Raising a lower bound a few operators at a time: one Si–F σ bond and one unpaired electron of CH₃O···F···SiH₃ with F 1.92 Å from O and 1.91 Å from Si

The reacting complex CH₃O···F···SiH₃, with F 1.92 Å from O and 1.91 Å from Si, in a straight line. We keep 3 electrons in 3 localized ROHF/6-31G* orbitals of the doublet, and freeze the other 40. Filled in the mean field: 1 = σ(F–Si). Half filled: 2 = p(O). Empty: 3 = σ*(F–Si).

Let a_p and b_p remove an up and a down electron from orbital p, and E_pq = a_p†a_q + b_p†b_q. Then H = Σ h_pq E_pq + ½ Σ (pq|rs) (E_pq E_rs − δ_qr E_ps) is defined by these rounded integrals, with h_pq = h_qp and (pq|rs) = (qp|rs) = (rs|pq). Any others are set to zero. That can drop small repulsion integrals, apart from their mean field, which we add to h. With that and the rounding, this H is only a model of the active space. Energies are in millihartree.
h11 = −1907, h22 = −1026, h33 = −795, h12 = −2, h13 = −208, h23 = −1
(11|11) = 834, (11|22) = 255, (11|33) = 464, (22|22) = 774, (22|33) = 183, (33|33) = 388
(12|12) = 13, (13|13) = 107, (23|23) = 6
(11|12) = −54, (11|13) = 171, (11|23) = −4, (22|12) = 56, (22|13) = 34, (22|23) = −48, (33|12) = −30, (33|13) = 27, (33|23) = 11
(12|13) = −8, (12|23) = −5, (13|23) = −13

E₀ is the lowest energy of this finite-basis H for 3 electrons with total spin 1/2. ⟨H⟩ is linear in the moments γ_pq = ⟨E_pq⟩ and Γ(pq|rs) = ⟨E_pq E_rs⟩ − δ_qr γ_ps, the spin-free one- and two-electron reduced density matrices (RDMs). As H is real, we can take the state to be real, with γ_pq = γ_qp and Γ(pq|rs) = Γ(rs|pq) = Γ(qp|sr). Minimizing ⟨H⟩ over all values of the moments that meet a chosen set of necessary conditions is a semidefinite program, and gives a lower bound (the variational 2-RDM method, or bootstrap).

Our operators are the excitations E_pq, the triplet excitations M_pq = √6 b_p†a_q, the singlet pairs S_pq = b_q a_p + b_p a_q, the triplet pairs T_pq = √6 a_q a_p, the hole pairs S† and T†, and c_p = √2 a_p and c†. The square roots only clear fractions. Averaging a state over all directions of its spin leaves γ and Γ unchanged, so we always do so, for trial states too. Then γ and Γ determine the averages of our operators' products. Normal ordering gives
⟨E_pq†E_rs⟩ = δ_pr γ_qs + Γ(qp|rs)
⟨M_pq†M_rs⟩ = 3δ_pr γ_qs − Γ(qp|rs) − 2Γ(qs|rp)
⟨S_pq†S_rs⟩ = Γ(pr|qs) + Γ(ps|qr)
⟨T_pq†T_rs⟩ = Γ(pr|qs) − Γ(ps|qr)
For holes, add 2δ_pq w_rs + 2δ_rs w_pq − δ_ps w_rq − δ_rq w_ps to each Γ(pq|rs), where w = δ − γ.

The N-representability conditions that we impose are:
- Sum rules, two for the number of electrons and one for the total spin: R = Σ γ_pp − 3, R_pq = Σ_r Γ(pq|rr) − 2γ_pq and V = Σ Γ(pq|qp) are zero.
- Box bounds: 0 ≤ γ_pp ≤ 2, 0 ≤ Γ(pp|qq) ≤ 4, and any other γ is within ±1 and Γ within ±2.
- ⟨A†A⟩ ≥ 0 for each single operator A above.
- The square O†O has ⟨O†O⟩ ≥ 0 for every real combination O of the operators in a chosen basis, so that their moment matrix ⟨A†B⟩ is positive semidefinite. It has a block for each type of operator, and the constant 1 counts as type E. Complete blocks give the P (S, T), Q (S†, T†) and G (E, M) conditions.

This H is small enough to diagonalize, so we do that first. To make a trial state, we take the main kets of the exact lowest state, and optimize and round their amplitudes. This trial state, which we don't normalize, gives an upper bound. In its kets, pq creates the singlet pair a_p†b_q† + a_q†b_p†, pp creates a_p†b_p†, and a lone p creates a_p†.
ψ = 500|11 2⟩ − 34|33 2⟩ − 7|33 1⟩ + 4|12 3⟩ − 4|13 2⟩
Its energy is U ≈ −3516.441, and its correlation energy, counted from its first ket, is 7.4. The orbitals hold 1.99, 1.00 and 0.01 electrons. By the gap we mean U minus the lower bound, and by a gain or loss a rise or fall of the lower bound. We also solve with complete blocks beforehand, and use that bound and E₀ to judge our progress and decide when to stop.

We start with an empty basis. The bound is then −5643.

At each step we look for single operators or small groups that would rule out the current minimizer, and shortlist them, mainly by cheap estimates that use ψ. We try each candidate by solving again, and keep the one that raises the bound most per operator. Those that we show or work through are picked afterwards: the winner, and a sample that favours large gains and violations. Choices are made before rounding, and ties or very near ties are broken arbitrarily. Gains, losses and computed bounds follow from the rounded gaps, so a very small gain or loss shows as zero. Moments, matrix entries, weights and other diagnostics are each rounded from unrounded values, so they can disagree in the last digits, or show as zero when small. Numbers are computed in floating point unless they are called proved. Proved bounds are rounded outwards, and the windows between them come from the printed numbers, as do percentages. By the minimizer we mean the optimal moments, taken near their analytic centre if they aren't unique.

In tables, O combines the new operators, and perhaps some already in the basis, so that its square has a negative average at the minimizer.

Steps 1 to 4, showing only what we keep:
step | gap | add | O | ⟨O†O⟩ | in ψ | gain
1 | 2127 | M11, M13 | M11 − M13 | −18 | <0.1 | 822
2 | 1305 | M12, M23, M31 | M12 + M23 + 0.7 M31 | −26 | 2.9 | 818
3 | 487 | M33 | M23 − M33 | −11 | <0.1 | 389
4 | 98.2 | M21 | M12 − 0.9 M21 | −10 | 2.4 | 57.1

The dual solution is a certificate: it writes ⟨H⟩ as the bound plus nonnegative terms, such as weighted squares. A term's slack is its value in ψ, so the slacks add up to the gap and show where the bound, or ψ, falls short. In a tight certificate, an operator's square can therefore have a large weight only if the operator nearly annihilates ψ. A certificate's split into squares isn't unique, so squares that we quote in different places can come from different splits.

Step 5. The gap is 41.1. We try 22 candidates, and show 8.
Terms with most slack, taking at most one from each block: the square of M13 − 0.9 M23 − 0.64 M11 − 0.52 M33 + … with weight 21 has 24; 6.0(2 + Γ(23|23)) has 12.
(a) The minimizer has Γ(11|13) = −0.37 (−0.02 in ψ; coefficient 342 in ⟨H⟩, counting every term with this moment), Γ(13|31) = −0.18 (0.00 in ψ; coefficient 107 in ⟨H⟩), Γ(11|11) = 1.38 and Γ(11|33) = 0.18. For O = S13 + 0.2 S11,
⟨O†O⟩ = [Γ(11|33) + Γ(13|31)] + 0.08Γ(11|11) + 0.8Γ(11|13) = 0.000 + 0.110 − 0.296 = −0.186, against 0.14 in ψ.
Adding S11 and S13 gains 4.9.
(b) The minimizer has Γ(23|23) = −2 (0.00 in ψ; coefficient 6 in ⟨H⟩), Γ(22|22) = 0 and Γ(33|33) = 0.27. For O = S22 + 0.9 S33,
⟨O†O⟩ = 2Γ(22|22) + 1.62Γ(33|33) + 3.6Γ(23|23) = 0.00 + 0.44 − 7.20 = −6.76, against 0.02 in ψ.
Adding S22 and S33 gains 11.9.
(c) The minimizer has γ22 = 1, γ33 = 0.31 and Γ(23|32) = 0.02. For O = E23 + 0.8 E32,
⟨O†O⟩ = [γ33 + Γ(23|32)] + 0.64[γ22 + Γ(23|32)] + 1.6Γ(23|23) = 0.33 + 0.65 − 3.20 = −2.22, against 0.64 in ψ.
Adding E23 and E32 gains 8.4.
Gains from other candidates: M32 → 21.3; S12 and S22 → 6.9; S12 and S33 → 2.3; S12† and S22† → 20.4; S22† and S33† → 11.7.
We keep M32, which moves an electron from p(O) to σ*(F–Si) and flips its spin.

If a square averages to −v at the minimizer, forcing it up to zero should raise the bound by about kv²/2, where k is its stiffness. A new operator often gains more than that, since it allows other squares too. One extra solve gives the stiffness of every square: 1/k = gᵀ(∇²Φ)⁻¹g, where g is the gradient of that average with respect to the independent moments, and Φ = −μ Σ log det is the interior-point solver's barrier, summed over the blocks and scalar inequalities, at the central path's point with μ = gap/200. These estimates can be a poor guide, so we leave them out at steps where box bounds account for much of the gap, and out of a step's table, or its set of worked examples, if that has an estimate far above the gap.

Step 6. The gap is 19.78. We try 22 candidates, and show 10.
Terms with most slack: the square of M13 + 0.37 M12 − 0.34 M11 − 0.29 M33 + … with weight 60 has 13.
(a) The minimizer has Γ(12|22) = −0.94 (0.00 in ψ; coefficient 112 in ⟨H⟩), γ22 = 1, Γ(11|22) = 1.70, Γ(12|21) = −0.43 and Γ(22|22) = 0. For O = M12 − 0.6 M22,
⟨O†O⟩ = [3γ22 − 2Γ(11|22) − Γ(12|21)] + 0.36[3γ22 − 3Γ(22|22)] + 3.6Γ(12|22) = 0.03 + 1.08 − 3.38 = −2.27, against 1.1 in ψ.
Adding M22 would give the enlarged matrix the lowest eigenvalue −2.8, whose eigenvector's square has stiffness 0.35, which suggests a gain of 1.4. It gains 8.27.
(b) The minimizer has Γ(12|31) = 0.90 (0.00 in ψ; coefficient −16 in ⟨H⟩), γ23 = 0.00, γ33 = 0.57 and Γ(13|31) = −0.30. For O = E13 − 0.9 E12,
⟨O†O⟩ = [γ33 + Γ(13|31)] + 0.81[γ22 + Γ(12|21)] − 1.8[γ23 + Γ(12|31)] = 0.27 + 0.46 − 1.62 = −0.89, against 0.014 in ψ.
Adding E12 and E13 would give eigenvalue −0.50 and stiffness 26, so we expect 3.3. They gain 7.90.
Gains from other candidates: S12 and S22 → 8.88; S13 and S23 → 5.82; S22 and S23 → 7.53; S22 and S33 → 6.68; S12† and S22† → 12.52; S22† and S33† → 3.22; T12† and T13† → 4.85; T13† and T23† → 1.24.
We keep M22, which flips the spin in p(O).

Step 7. The gap is 11.51. We try 22 candidates, and show 8.
Terms with most slack: the square of M13 − 0.47 M11 − 0.13 M31 − 0.1 M12 + … with weight 105 has 5.3; the square of S11† with weight 78 has 1.4.
(a) The minimizer has Γ(12|22) = −0.071 (0.00 in ψ; coefficient 112 in ⟨H⟩), γ12 = 0.046 (0.00 in ψ; coefficient −4 in ⟨H⟩), γ11 = 1.90, γ22 = 1, Γ(11|22) = 1.95, Γ(12|21) = −0.92 and Γ(22|22) = 0. For O = S22† + 0.8 S12†,
⟨O†O⟩ = [4 − 4γ22 + 2Γ(22|22)] + 0.64[2 − γ11 − γ22 + Γ(11|22) + Γ(12|21)] + 1.6[2Γ(12|22) − 2γ12] = 0.00 + 0.08 − 0.37 = −0.29, against 0.001 in ψ.
Adding S12† and S22† would give eigenvalue −0.18 and stiffness 210, so we expect 3.4. They gain 7.28.
(b) The minimizer has Γ(12|33) = 0.10 (0.00 in ψ; coefficient −60 in ⟨H⟩), Γ(13|32) = −0.04 (0.00 in ψ; coefficient −26 in ⟨H⟩), Γ(11|33) = 0.05, Γ(13|31) = −0.05, Γ(22|33) = 0.05 and Γ(23|32) = 0.03. For O = T23 − 0.8 T13,
⟨O†O⟩ = [Γ(22|33) − Γ(23|32)] + 0.64[Γ(11|33) − Γ(13|31)] − 1.6[Γ(12|33) − Γ(13|32)] = 0.020 + 0.064 − 0.224 = −0.140, against 0.011 in ψ.
Adding T13 and T23 would give eigenvalue −0.085 and stiffness 520, so we expect 1.9. They gain 3.09.
Gains from other candidates: E11, E12 and E22 → 6.28; E11 and E22 → 2.70; E12, E13 and E31 → 3.98; S22 and S33 → 2.27; S11†, S12† and S22† → 7.77; S11† and S33† → 5.87.
We keep S12† and S22†. Since S12† puts an electron into the nearly full σ(F–Si), it nearly annihilates ψ, and its square averages to only 0.0054 there. The new certificate has S12† in the square of S22† + 0.5 S12†, with weight 104.

Step 8. The gap is 4.23. We try 22 candidates, and show 10.
Slack in each block or other part of the certificate, leaving out any that rounds to zero: single operators 1.34, M 2.87, S† 0.02.
(a) The minimizer has Γ(23|32) = 0.018 (−0.005 in ψ; coefficient 6 in ⟨H⟩). For A = T23, B = T13 and C = T12,
⟨A†A⟩ = Γ(22|33) − Γ(23|32) = 0
⟨A†B⟩ = Γ(12|33) − Γ(13|32) = 0.013, ⟨B†B⟩ = Γ(11|33) − Γ(13|31) = 0.04
⟨A†C⟩ = Γ(12|23) − Γ(13|22) = 0.12, ⟨B†C⟩ = Γ(11|23) − Γ(12|31) = −0.02, ⟨C†C⟩ = Γ(11|22) − Γ(12|21) = 2.96
So O = A − 0.3B − 0.04C has ⟨O†O⟩ = −0.010, against 0.014 in ψ.
Adding T12, T13 and T23 would give eigenvalue −0.0083 and stiffness 1900, so we expect 0.07. They gain 0.06.
(b) The minimizer has Γ(12|31) = 0.020 (0.000 in ψ; coefficient −16 in ⟨H⟩), Γ(13|31) = −0.020 (0.000 in ψ; coefficient 107 in ⟨H⟩), Γ(13|13) = −0.20 (−0.14 in ψ; coefficient 107 in ⟨H⟩), γ11 = 1.97, γ22 = 0.998, γ23 = 0.011, γ33 = 0.031, Γ(12|13) = −0.02 and Γ(12|21) = −0.980. For O = E13 − 0.6 E12 + 0.1 E31,
⟨O†O⟩ = [γ33 + Γ(13|31)] + 0.36[γ22 + Γ(12|21)] + 0.01[γ11 + Γ(13|31)] − 1.2[γ23 + Γ(12|31)] + 0.2Γ(13|13) − 0.12Γ(12|13) = 0.011 + 0.006 + 0.020 − 0.037 − 0.040 + 0.002 = −0.038, against 0.0043 in ψ.
Adding E12, E13 and E31 would give eigenvalue −0.029 and stiffness 1400, so we expect 0.59. They gain 1.98.
(c) The minimizer has Γ(23|23) = −0.055 (0.00 in ψ; coefficient 6 in ⟨H⟩), Γ(22|22) = 0 and Γ(33|33) = 0.02. For O = S22 + 0.8 S33,
⟨O†O⟩ = 2Γ(22|22) + 1.28Γ(33|33) + 3.2Γ(23|23) = 0.000 + 0.026 − 0.176 = −0.150, against 0.012 in ψ.
Adding S22 and S33 would give eigenvalue −0.090 and stiffness 26, so we expect 0.11. They gain 0.11. The new minimizer satisfies this square mainly by moving Γ(23|23) from −0.055 to 0.000.
Gains from other candidates: E13 and E31 → 1.12; S12 and S22 → 0.12; S22 and S23 → 0.44; S11† → 0.49; S13† → 0.32; T13 and T23 → 0.01; T12† and T13† → 0.01.
We keep E12, E13 and E31. To see why E13 and E31 go together, note that E13|33 2⟩ = E31|11 2⟩. These kets have amplitudes −34 and 500 in ψ, so they cancel in E13 + 0.068 E31. Its square averages to 0.00077 in ψ, against 0.010 for E13 alone. The new certificate has E31 in the square of E13 − 0.1 E12 + 0.08 E31, with weight 211, and its cross terms with E31 supply 35 of the coefficient 107 of Γ(13|13) in ⟨H⟩.

Step 9. The gap is 2.254. We try 21 candidates, and show 9.
(a) The minimizer has Γ(13|31) = −0.0088 (0.000 in ψ; coefficient 107 in ⟨H⟩), Γ(13|13) = −0.163 (−0.135 in ψ; coefficient 107 in ⟨H⟩), Γ(11|13) = −0.072 (−0.02 in ψ; coefficient 342 in ⟨H⟩), γ11 = 1.98, γ13 = −0.061, γ33 = 0.0224 and Γ(11|11) = 1.96. For O = E13 + 0.1 E31 + 0.04 E11,
⟨O†O⟩ = [γ33 + Γ(13|31)] + 0.01[γ11 + Γ(13|31)] + 0.0016[γ11 + Γ(11|11)] + 0.2Γ(13|13) + 0.08[γ13 + Γ(11|13)] + 0.008Γ(11|13) = 0.0136 + 0.0197 + 0.0063 − 0.0326 − 0.0106 − 0.0006 = −0.0042, against 0.0053 in ψ.
Adding E11 would give eigenvalue −0.0048 and stiffness 19000, so we expect 0.22. It gains 0.452.
(b) The minimizer has Γ(12|12) = −0.057 (0.00 in ψ; coefficient 13 in ⟨H⟩), γ11 = 1.979, γ22 = 0.998 and Γ(22|22) = 0. For O = S11† + S22†,
⟨O†O⟩ = [4 − 4γ11 + 2Γ(11|11)] + [4 − 4γ22 + 2Γ(22|22)] + 4Γ(12|12) = 0.00 + 0.01 − 0.23 = −0.22, against 0.019 in ψ.
Adding S11† would give eigenvalue −0.11 and stiffness 77, so we expect 0.47. It gains 0.390.
Gains from other candidates: the constant → 0.407; S11, S22 and S33 → 0.716; S22 and S23 → 0.114; S22 and S33 → 0.325; S33† → 0.230; T12, T13 and T23 → 0.007; T13 and T23 → 0.000.
We keep E11, which counts the electrons in σ(F–Si).

Step 10. The gap is 1.802. We try 16 candidates, and show 5.
Terms with most slack: the square of M12 − 0.72 M13 + 0.24 M33 + 0.14 M11 + … with weight 43 has 0.99.
add | lowest eigenvector of the enlarged matrix | eigenvalue −v | eigenvector's square in ψ | k | kv²/2 | gain
E22 | 0.7 E22 − 0.6 E13 − 0.3 E11 + 0.2 E12 + … | −0.011 | 0.0023 | 5500 | 0.33 | 0.145
S22, S23 | 0.9 S22 − 0.5 S23 | −0.0063 | 0.0011 | 3000 | 0.060 | 0.143
S22, S33 | 0.7 S22 + 0.7 S33 | −0.19 | 0.009 | 100 | 1.8 | 0.414
S11† | 0.7 S11† + 0.7 S22† + 0.07 S12† | −0.11 | 0.009 | 80 | 0.48 | 0.364
S33† | S22† + 0.3 S12† + 0.05 S33† | −0.0078 | 0.0095 | 12000 | 0.37 | 0.296
We keep S11†, which puts a singlet pair into σ(F–Si). Since S11† puts an electron into the nearly full σ(F–Si), it nearly annihilates ψ, and its square averages to only 0.018 there. The new certificate has S11† in the square of S22† + 0.95 S11† + 0.55 S12†, with weight 3.4, and its cross terms with S11† supply all of the coefficient 13 of Γ(12|12) in ⟨H⟩.

Step 11. The gap is 1.438. We try 12 candidates, and show 4.
Slack by part: E 0.08, M 1.28, S† 0.08.
(a) The minimizer has Γ(11|11) = 1.964 (1.990 in ψ). For A = S11† and B = S33†,
⟨A†A⟩ = 4 − 4γ11 + 2Γ(11|11) = 0
⟨A†B⟩ = 2Γ(13|13) = −0.30, ⟨B†B⟩ = 4 − 4γ33 + 2Γ(33|33) = 3.96
So O = A + 0.1B has ⟨O†O⟩ = −0.020, against 0.0041 in ψ.
Adding S33† would give eigenvalue −0.034 and stiffness 2100, so we expect 1.2. It gains 0.687.
(b) The minimizer has Γ(23|23) = −0.11 (0.00 in ψ; coefficient 6 in ⟨H⟩), Γ(22|22) = 0 and Γ(33|33) = 0.02. For O = S22 + 0.9 S33,
⟨O†O⟩ = 2Γ(22|22) + 1.62Γ(33|33) + 3.6Γ(23|23) = 0.00 + 0.03 − 0.40 = −0.37, against 0.016 in ψ.
Adding S22 and S33 would give eigenvalue −0.21 and stiffness 180, so we expect 4.0, except that a gain can't exceed the gap. They gain 0.563.
Gains from other candidates: E22 → 0.400; S22 and S23 → 0.145.
We keep S33†, which puts a singlet pair into σ*(F–Si). Note that S11†|33 2⟩ = S33†|11 2⟩. These kets have amplitudes −34 and 500 in ψ, so they cancel in S11† + 0.068 S33†. Its square averages to 0 in ψ, against 0.018 for S11† alone. The new certificate has S33† in the square of S11† + 0.41 S22† + 0.08 S33† + …, with weight 40, and its cross terms with S33† supply 5.2 of the coefficient 6 of Γ(23|23) in ⟨H⟩.

Step 12. The gap is 0.751. We try 22 candidates, and show 8.
Slack by part: single operators 0.08, E 0.03, M 0.53, S† 0.11.
(a) The minimizer has Γ(12|32) = 0.0045 (0.000 in ψ; coefficient −10 in ⟨H⟩), Γ(11|33) = 0.004, Γ(13|31) = −0.002 and Γ(22|22) = 0. For O = S22 − 0.9 S13,
⟨O†O⟩ = 2Γ(22|22) + 0.81[Γ(11|33) + Γ(13|31)] − 3.6Γ(12|32) = 0.0000 + 0.0016 − 0.0162 = −0.0146, against 0.0006 in ψ.
Adding S13 and S22 would give eigenvalue −0.0083 and stiffness 16000, so we expect 0.55. They gain 0.126.
(b) The minimizer has Γ(12|32) = 0.005 (0.000 in ψ; coefficient −10 in ⟨H⟩). For A = S13† and B = S22†,
⟨A†A⟩ = 2 − γ11 − γ33 + Γ(11|33) + Γ(13|31) = 0.001
⟨A†B⟩ = 2Γ(12|32) = 0.009, ⟨B†B⟩ = 4 − 4γ22 + 2Γ(22|22) = 0.004
So O = A − 0.8B has ⟨O†O⟩ = −0.011, against 0.0011 in ψ.
Adding S13† would give eigenvalue −0.0093 and stiffness 20000, so we expect 0.86, except that a gain can't exceed the gap. It gains 0.168.
(c) The minimizer has Γ(23|23) = −0.033 (0.000 in ψ; coefficient 6 in ⟨H⟩), Γ(11|11) = 1.99, Γ(12|12) = 0.00, Γ(13|13) = −0.14 and Γ(33|33) = 0.010. For O = S22 + S33 + 0.1 S11,
⟨O†O⟩ = 2Γ(22|22) + 2Γ(33|33) + 0.02Γ(11|11) + 4Γ(23|23) + 0.4Γ(12|12) + 0.4Γ(13|13) = 0.000 + 0.020 + 0.040 − 0.132 + 0.000 − 0.056 = −0.128, against 0.005 in ψ.
Adding S11, S22 and S33 would give eigenvalue −0.066 and stiffness 66, so we expect 0.14. They gain 0.137.
Gains from other candidates: E22 and E23 → 0.150; E23 and E32 → 0.186; S22 and S23 → 0.217; S22 and S33 → 0.136; S23 and S33 → 0.058.
We keep S13†, which puts a singlet pair into σ(F–Si) and σ*(F–Si).

Step 13. The gap is 0.583. We try 21 candidates, and show 10.
(a) The minimizer has Γ(23|32) = −0.0117 (−0.005 in ψ; coefficient 6 in ⟨H⟩), γ11 = 1.99, γ33 = 0.0121, Γ(13|13) = −0.140, Γ(13|23) = 0.019, Γ(13|31) = −0.0015 and Γ(13|32) = 0.0001. For O = E23 − 0.9 E13 − 0.07 E31,
⟨O†O⟩ = [γ33 + Γ(23|32)] + 0.81[γ33 + Γ(13|31)] + 0.0049[γ11 + Γ(13|31)] − 1.8Γ(13|32) − 0.14Γ(13|23) + 0.126Γ(13|13) = 0.00040 + 0.00859 + 0.00974 − 0.00018 − 0.00266 − 0.01764 = −0.00175, against 0.0055 in ψ.
Adding E23 would give eigenvalue −0.0019 and stiffness 17000, so we expect 0.031. It gains 0.036.
(b) The minimizer has Γ(22|23) = 0.0047 (0.000 in ψ; coefficient −96 in ⟨H⟩), Γ(22|22) = 0 and Γ(22|33) = 0.012. For O = S22 − S23,
⟨O†O⟩ = 2Γ(22|22) + [Γ(22|33) + Γ(23|32)] − 4Γ(22|23) = 0.0000 + 0.0003 − 0.0188 = −0.0185, against 0.0046 in ψ.
Adding S22 and S23 would give eigenvalue −0.0093 and stiffness 4700, so we expect 0.20. They gain 0.253.
(c) The minimizer has Γ(23|23) = −0.031 (0.000 in ψ; coefficient 6 in ⟨H⟩), Γ(11|11) = 1.99, Γ(12|12) = 0.00 and Γ(33|33) = 0.009. For O = S22 + S33 + 0.1 S11,
⟨O†O⟩ = 2Γ(22|22) + 2Γ(33|33) + 0.02Γ(11|11) + 4Γ(23|23) + 0.4Γ(12|12) + 0.4Γ(13|13) = 0.000 + 0.018 + 0.040 − 0.124 + 0.000 − 0.056 = −0.122, against 0.005 in ψ.
Adding S11, S22 and S33 would give eigenvalue −0.061 and stiffness 65, so we expect 0.12. They gain 0.131.
Gains from other candidates: E22 and E23 → 0.099; E22, E23 and E32 → 0.142; E22, E23 and E33 → 0.276; E23 and E32 → 0.083; S13 and S23 → 0.061; S22 and S33 → 0.116; S23 and S33 → 0.046.
We keep S22 and S23. The new certificate has S23 in the square of S22 − 0.34 S23, with weight 67, and its cross terms with S23 supply −91 of the coefficient −96 of Γ(22|23) in ⟨H⟩.

With 20 operators added, the bound is −3516.771 and the gap is 0.330. We stop here, because little is left to gain in this way.

To judge what completing one block would gain, we can add up kv²/2 over the negative eigenvectors that it would have at the last minimizer:
block | lowest eigenvalue | Σ kv²/2 | gain
E | −0.0034 | 0.055 | 0.063
S | −0.051 | 0.15 | 0.174
S† | −0.0012 | 0.009 | 0.033
T | 0.0011 | 0 | 0.000
T† | −0.00043 | 0.001 | 0.002
Completing every block, which gives all of P, Q and G, would leave a gap of 0.149. Adding the T1 and T2 conditions as well, ⟨O†O + OO†⟩ ≥ 0 for every cubic O, would leave 0.045.

To see which of the first 12 choices still matter, we take each out of the final basis in turn:
operators | gain when added | loss if removed now
M11, M13 | 822 | 13.01
M12, M23, M31 | 818 | 6.44
M33 | 389 | 0.437
M21 | 57.1 | 0.175
M32 | 21.3 | 0.458
M22 | 8.27 | 1.908
S12†, S22† | 7.28 | 3.99
E12, E13, E31 | 1.98 | 0.000
E11 | 0.452 | 0.000
S11† | 0.364 | 0.948
S33† | 0.687 | 0.598
S13† | 0.168 | 0.204

A cheaper search takes the candidate with the highest score per operator at each step, without trying the others. Let −v be the lowest eigenvalue that the candidate's block would have at the minimizer, and s the average in ψ of that eigenvector's square. To offset the factors √6, we divide the violations in blocks M, T and T† by 3 before comparing them. From the same start, each score picks up to 14 operators, and stops sooner if it finds no candidate that fits. These are its picks, and the gap after each:
By the violation v: S11† and S13† → 1305; S22† → 1259; S12† → 647; S33† → 367; S23† → 172.4; S22 and S23 → 73.5; S33 → 62.6; S13 → 3.14; S12 → 2.348; S11 → 0.860; T12 and T13 → 0.813.
By the relative violation v/(v + s): S13 and S22 → 2107; S23 → 1809; S33 → 1447; S12 → 1033; S11 → 448; S12† and S22† → 370; S13† → 359; S11† → 5.38; S33† → 2.016; S23† → 0.860; M13 and M33 → 0.849.
By their product v²/(v + s): S12† and S22† → 1659; S11† → 1537; S13† → 647; S33† → 367; S23† → 172.4; S22 and S23 → 73.5; S33 → 62.6; S13 → 3.14; S11 → 2.071; S12 → 0.860; M13 and M33 → 0.849.
The search above left 2.254 after 14 operators.

For a proof in whole numbers, we take the conditions that we chose, and leave out operators or split blocks wherever that loses little. We then search for whole numbers near their sum-of-squares certificate for 400⟨H⟩, by lattice reduction and simulated annealing, having found nothing good enough for 40⟨H⟩ or 100⟨H⟩. Each Gram matrix Z below is given by its lower triangle. It is positive semidefinite, since in Gaussian elimination every pivot is positive, and so Σ Z_AB ⟨A†B⟩ ≥ 0.

M13: 93544
M33: 890 8949
M11: −6753 −796 1631
M12: −2520 3565 −132 1551
M31: −6310 73 430 224 428
M23: −1838 −1640 145 −592 101 398
M32: 1559 −169 −95 −117 −108 0 30
M22: 1143 −28 −59 −45 −78 −21 20 15
M21: 843 8 −63 −24 −57 −13 14 10 8
Pivots: 93544, 8941, 1084, 42, 0.18, 51, 0.07, 0.07, 0.03

S22: 33843
S23: −9088 3864
Pivots: 33843, 1424

S13†: 134736
S22†: −1867 48746
S11†: 17513 1264 20100
S12†: −5677 17307 −4933 7671
S33†: −358 600 1235 −110 98
Pivots: 134736, 48720, 17777, 82, 0.03

Sum rules: −282009 R + 132067 R11 − 24638 R12 + 28810 R13 − 34738 R22 − 2054 R23 + 104825 R33 − 574 V
Subtract the averages of all these from 400⟨H⟩. For example, these coefficients of 400⟨H⟩ split as follows:
γ13: −166400 = −40158 (M) − 68620 (S†) − 57620 (sum rules) − 2 (remainder)
Γ(11|13): 136800 = 37938 (M) + 70052 (S†) + 28810 (sum rules)
Γ(12|21): 5200 = −1323 (M) + 7671 (S†) − 1148 (sum rules)
Γ(12|23): −4000 = −4000 (M)
Γ(12|33): −24000 = 638 (M) − 24638 (sum rules)
Γ(13|13): 42800 = 37860 (M) + 4940 (S†)
Γ(13|22): 27200 = −1610 (M) + 28810 (sum rules)
Γ(13|23): −10400 = −9960 (M) − 440 (S†)
The remainder is −1406617 − 51γ11 − 2γ13 − 2γ23 + 114γ33 + 324Γ(11|33) + 2Γ(12|13) + 24979Γ(22|22) + 49Γ(22|33), which by the box bounds is at least −1406727.
So E₀ ≥ −1406727/400. The computed bound was −3516.771, so this shorter proof gives up 0.047.

With the trial state, we have proved −3516.818 ≤ E₀ ≤ −3516.441, a window of 0.377, or 5.1% of ψ's correlation energy. Our earlier diagonalization gave E₀ ≈ −3516.487, so the lower bound is off by 0.331 and the upper by 0.046.